Weighted cluster bounds for the Hubbard model with exchange on the sawtooth chain at n = 1

Spin-½ electrons move on an infinite one-dimensional lattice with sites A and B in each cell. Each cell's bonds, with the far end's cell offset in brackets, are of two types:
  α (base): A–A(1)
  β (teeth): A–B, B–A(1)
Coordination numbers are 4 for A, and 2 for B.

  H = Σ_bonds [−t T_ij + J S_i·S_j] + Σ_sites U d_i,

with T_ij = Σ_σ (c†_iσ c_jσ + h.c.), n_i = n_i↑ + n_i↓, d_i = n_i↑ n_i↓ and S_i the spin at i. Here t = 1, J = −0.4 and U = 4. There is n = 1 electron per site, and e is the ground-state energy per site. How well do clusters of 2 to 8 sites bound e from below?

Bounds are rounded outwards (lower ones down, upper ones up), and levels are rounded down unless marked “about”. Unless stated otherwise, gaps and percentages come from the printed numbers.

Single bonds. Sharing each site's terms equally among its bonds writes H − μ Σ n_i, with μ = 2, as a sum of two-site operators h.
  α, 1 per cell (1 = A, 2 = A): h = −T_12 − 0.4 S_1·S_2 + (d_1 + d_2) − 0.5(n_1 + n_2). Its covalent and even ionic singlets form [[−0.7, −2], [−2, 0]]. With N = 0 to 4 electrons the lowest levels are 0, −1.5, −0.35 − 0.05√1649 ≥ −2.3804, −1.5 and 0.
  β, 2 per cell (1 = A, 2 = B): h = −T_12 − 0.4 S_1·S_2 + d_1 + 2 d_2 − 0.5 n_1 − n_2. Its covalent and even ionic singlets form [[−1.2, −2], [−2, 0]]. The levels are 0, −0.75 − 0.25√17 ≥ −1.7808, −0.6 − 0.2√109 ≥ −2.6881, −0.75 − 0.25√17 ≥ −1.7808 and 0.
A cell has ⟨Σ n_i⟩ = 2, so e ≥ [−2.3804 + 2 × (−2.6881) + 2 × 2]/2 = −1.8783.

Upper bounds come from trial states. Uncorrelated sites, filled at random so as to minimize just the on-site terms, have energy 0. A Hartree–Fock state in a doubled cell (local spins up to 0.34, hardly any net spin) gives e ≤ −0.5004. Matrix-product states of bond dimension 16 and 40 give e ≤ −0.6320 and −0.6327. A gap is the distance from a lower bound to −0.6327, relative to the energy 0.6327 gained over the uncorrelated sites.

Anderson's clusters. Averaging a ground state over the lattice's symmetries keeps its energy and gives equivalent terms equal means. So if a cluster operator h has the same total coefficient, for each type of term, as one cell of H − μ Σ n_i, then 2e − 2μ = ⟨h⟩, which is at least the lowest level λ of h over all sectors of particle number and Sᶻ. Each bound has its own best μ, and a cluster's means refer to a mixture of the lowest states of h with the right density. The table gives the lower bound on e when each total is shared equally, and when the shares are optimized. Sites are named by position, so B1 is site B of cell 1.
row | sites | shape | bonds | largest sector | equal weights | optimized | gap | seconds
(a) | A0 B0 A1 | triangle | 1α 2β | 9 | −0.7984 | −0.7984 | 26% | <0.1
(b) | A0 B0 A1 B1 | triangle, one dangling site | 1α 3β | 36 | −0.8642 | −0.7866 | 24% | 0.2
(c) | A0 B0 A1 B1 A2 | two triangles | 2α 4β | 100 | −0.7064 | −0.6773 | 7.0% | 0.2
(d) | A0 B0 A1 B1 A2 B2 | two triangles, one dangling site | 2α 5β | 400 | −0.7524 | −0.6735 | 6.4% | 2
(e) | A0 B0 A1 B1 A2 B2 A3 | three triangles | 3α 6β | 1225 | −0.6809 | −0.6496 | 2.7% | 2
(f) | A0 B0 A1 B1 A2 B2 A3 B3 | three triangles, one dangling site | 3α 7β | 4900 | −0.7142 | −0.6485 | 2.5% | 35
With equal weights (b), (d) and (f) each lose to some smaller cluster. Optimized, (c) with 5 sites beats every equal-weight row.

Number the sites as listed, from 1. Row (b) has bonds α 13, β 12 23 34. Its optimized weights, at μ = 2.59, round to
  h = −T_13 − 0.87 T_12 − 0.94 T_23 − 0.19 T_34 − 0.4 S_1·S_3 − 0.17 S_1·S_2 − 0.34 S_2·S_3 − 0.29 S_3·S_4 + 1.76 d_1 + 2.24 d_3 + 4.01 d_2 − 0.01 d_4 − 1.21 n_1 − 1.38 n_3 − 2.6 n_2 + 0.01 n_4.
With 0, 1, 2, … electrons the lowest levels are about 0.00, −3.74, −6.46, −6.754, −6.754, −6.754, −6.25, −4.49, −2.36. The proved minimum gives e ≥ [−6.7542 + 2.59 × 2]/2 = −0.7871. A separate certificate, not shown, has less rounded coefficients, and its own minimum over all particle numbers gives −0.7866.

Row (c) has bonds α 13 35, β 12 23 34 45. Its optimized weights, at μ = 2.5, round to
  h = −(T_13 + T_35)/2 − 0.72(T_12 + T_45)/2 − 1.28(T_23 + T_34)/2 − 0.4(S_1·S_3 + S_3·S_5)/2 − 0.24(S_1·S_2 + S_4·S_5)/2 − 0.56(S_2·S_3 + S_3·S_4)/2 + 1.28(d_1 + d_5)/2 + 2.72 d_3 + 4(d_2 + d_4)/2 − 0.9(n_1 + n_5)/2 − 1.6 n_3 − 2.5(n_2 + n_4)/2.
The levels are about 0.00, −2.62, −4.56, −5.67, −6.355, −6.354, −6.324, −5.75, −5.02, −3.93, −2.00. The proved minimum gives e ≥ [−6.3546 + 2.5 × 2]/2 = −0.6773.

Row (d) has bonds α 13 35, β 12 23 34 45 56. Its optimized weights, at μ = 2.49, round to
  h = −0.46 T_13 − 0.54 T_35 − 0.29 T_12 − 0.57 T_23 − 0.64 T_34 − 0.41 T_45 − 0.09 T_56 − 0.12 S_1·S_3 − 0.28 S_3·S_5 − 0.04 S_1·S_2 − 0.14 S_2·S_3 − 0.27 S_3·S_4 − 0.23 S_4·S_5 − 0.12 S_5·S_6 + 0.53 d_1 + 2.47 d_3 + d_5 + 1.66 d_2 + 2.15 d_4 + 0.19 d_6 − 0.4 n_1 − 1.47 n_3 − 0.62 n_5 − 1.06 n_2 − 1.34 n_4 − 0.09 n_6.
The levels are about 0.00, −2.53, −4.43, −5.50, −6.19, −6.320, −6.330, −6.307, −6.19, −5.69, −4.83, −3.77, −1.96. The proved minimum gives e ≥ [−6.3304 + 2.49 × 2]/2 = −0.6752. A separate certificate with less rounded coefficients gives −0.6735.

Row (e) has bonds α 13 35 57, β 12 23 34 45 56 67. In its certificate, at μ = 2.662, h is the sum over rows of the coefficient times the average of the operators.
operators | equal share | mean at equal shares (uncertified) | optimized coefficient, rounded
T_ij on α bonds, total −1:
  T_13, T_57 | 2/3 | 0.97 | −0.518
  T_35 | 1/3 | 0.77 | −0.482
T_ij on β bonds, total −2:
  T_12, T_67 | 1/3 | 0.94 | −0.317
  T_23, T_56 | 1/3 | 0.75 | −0.703
  T_34, T_45 | 1/3 | 1.00 | −0.98
d_i on A, total 4:
  d_1, d_7 | 1/2 | 0.15 | 0.347
  d_3, d_5 | 1/2 | 0.15 | 3.653
d_i on B, total 4:
  d_2, d_6 | 2/3 | 0.14 | 1.698
  d_4 | 1/3 | 0.15 | 2.302
S_i·S_j on α bonds, total −0.4:
  S_1·S_3, S_5·S_7 | 2/3 | −0.15 | 0.054
  S_3·S_5 | 1/3 | −0.07 | −0.454
S_i·S_j on β bonds, total −0.8:
  S_1·S_2, S_6·S_7 | 1/3 | −0.17 | 0.328
  S_2·S_3, S_5·S_6 | 1/3 | −0.09 | −0.056
  S_3·S_4, S_4·S_5 | 1/3 | −0.18 | −1.072
n_i on A, total −2.662:
  n_1, n_7 | 1/2 | 1.00 | −0.472
  n_3, n_5 | 1/2 | 0.91 | −2.19
n_i on B, total −2.662:
  n_2, n_6 | 2/3 | 1.04 | −1.28
  n_4 | 1/3 | 1.04 | −1.382
The levels are about 0.00, −2.25, −3.85, −4.78, −5.59, −6.33, −6.623, −6.623, −6.611, −6.54, −6.42, −6.05, −5.51, −4.04, −2.65. The proved minimum gives e ≥ [−6.6233 + 2.662 × 2]/2 ≥ −0.6497. A separate certificate with less rounded coefficients gives −0.6496. Equal weights let ⟨T_34⟩ exceed ⟨T_23⟩ by 0.25, and the optimum brings both to about 0.91.

Reweighting (e) gains 0.0313, or 65% of its gap at equal weights. By the unrounded bounds of separate runs, reweighting only T_ij gives 16% of that gain, only S_i·S_j gives 15%, only n_i gives 9% and only d_i gives under 1%. Reweighting all but T_ij gives 68%, all but S_i·S_j gives 81%, all but n_i gives 25% and all but d_i gives 28%.

The gap 0.0169 of (e) splits among the terms of H by the difference of their uncertified means:
term | coefficient per site | mean in the bound | in the best trial state | part of the gap
T_ij on α bonds | −0.5 | 0.8229 | 0.7466 | 0.0382
T_ij on β bonds | −1 | 0.9129 | 0.9537 | −0.0408
d_i on A | 2 | 0.1532 | 0.1555 | 0.0046
d_i on B | 2 | 0.1443 | 0.1514 | 0.0142
S_i·S_j on α bonds | −0.2 | −0.0947 | −0.0677 | −0.0054
S_i·S_j on β bonds | −0.4 | −0.1522 | −0.1674 | 0.0061

Result: −0.6485 ≤ e ≤ −0.6327, a gap of 2.5%. The lower bound comes from row (f), by a separate certificate that is not shown. The best mean-field energy found, −0.5004, is too high by 0.1323 to 0.1481.